A two-dimensional donor with Rashba coupling, in an in-plane Zeeman field

In effective atomic units, H = ½p² + ½(σ_xp_y − σ_yp_x) − σ_x − 1/r, with Pauli matrices σ. Enclose E, the second level with even parity under x → −x combined with σ_x, in the 2D continuum.

Bounds are rounded outwards (lower ones down, upper ones up). Gaps and percentages come from the printed numbers.

Without the attraction, H₀ has the lowest band ½p² − √((½p_y − 1)² + (½p_x)²). At its minimum the spin lies along the field, and the energy is E₀ = −0.5²/2 − 1 = −1.125. Below, a label (m, spin) stands for its normalized projection on the mirror sector, so that m = 0 with ↑ has the spinor (|↑⟩ + |↓⟩)/√2.

Giving 0.285p² to the attraction puts its second level in this sector, n = 3/2, at −(2/9)/0.57. Then the band of H₀ − 0.285p² starts at −0.5²/0.86 − 1 = −111/86. Together, E ≥ −1.6806.

To prove E ≥ ε, show that H − ε has at most one negative eigenvalue. For a share t of the kinetic energy, write H − ε = [t(p² + λ²)/2 − 1/r] + W. The bracket is diagonal in the Sturmians, which are Coulomb functions with the common exponent λ and ⟨1/r⟩ = 1. Its entries are tλn − 1, with n = radial nodes + |m| + ½, so only the first few are negative. If W ≥ 0, then W ≥ WP(PWP)⁻¹PW for any projector P (Aronszajn), and with P on a few Sturmians that leaves a finite matrix.

Now P takes all Sturmians with n ≤ N. The upper bound is Rayleigh–Ritz's in the same shells, with its own λ, and both are checked in interval arithmetic.
N | functions | λ | t | lower | upper | gap/binding | seconds, given λ
3/2 | 4 | 1 | 0.51 | −1.52 | −1.22 | 1.2 | 0.009
5/2 | 9 | 1 | 0.4 | −1.414 | −1.328 | 0.36 | 0.009
9/2 | 25 | 1 | 0.349 | −1.3667 | −1.3637 | 0.012 | 0.01
13/2 | 49 | 1 | 0.347 | −1.365291 | −1.365211 | 3.3e-4 | 0.02
19/2 | 100 | 1 | 0.347 | −1.365258176 | −1.36525790 | 1.1e-6 | 0.03
27/2 | 196 | 1 | 0.34 | −1.36525808230 | −1.36525808219 | 4.6e-10 | 0.04
The binding energy obeys 0.24025808219 ≤ E₀ − E ≤ 0.24025808230, and relative gaps use its lower end. The earlier lower bound falls short of the best upper one by 131% (shared kinetic energy).

Keeping only the lowest angular momenta, at N = 13/2 and the same λ, with t searched afresh:
max abs(m) | its weight in ψ at N = 27/2 (uncertified) | lower | upper
0 | 0.1671 | −1.72 | −1.22
1 | 0.5383 | −1.444 | −1.344
2 | 0.2348 | −1.392 | −1.3593
3 | 0.0508 | −1.3701 | −1.3630
4 | 0.0078 | −1.36577 | −1.36484

The best Ritz function's moments (uncertified) are ⟨1/r⟩ ≈ 0.473, ⟨r⟩ ≈ 3.21, ⟨σ_xp_y − σ_yp_x⟩ ≈ −0.572 and ⟨σ_x⟩ ≈ 0.986.

Other levels, bounded the same way:
sector | level | lower | upper | level − E ≥ | ≤
odd mirror parity | 1 | −1.55516 | −1.55515 | −0.18991 | −0.18989
even mirror parity | 1 | −3.19609 | −3.19608 | −1.83084 | −1.83082

Varying a factor on the coupling:
factor | E₀ | binding at least | at most
0.3 | −1.01125 | 0.22383 | 0.22384
0.7 | −1.06125 | 0.23103 | 0.23104
1 | −1.125 | 0.24025 | 0.24026
1.4 | −1.245 | 0.25757 | 0.25759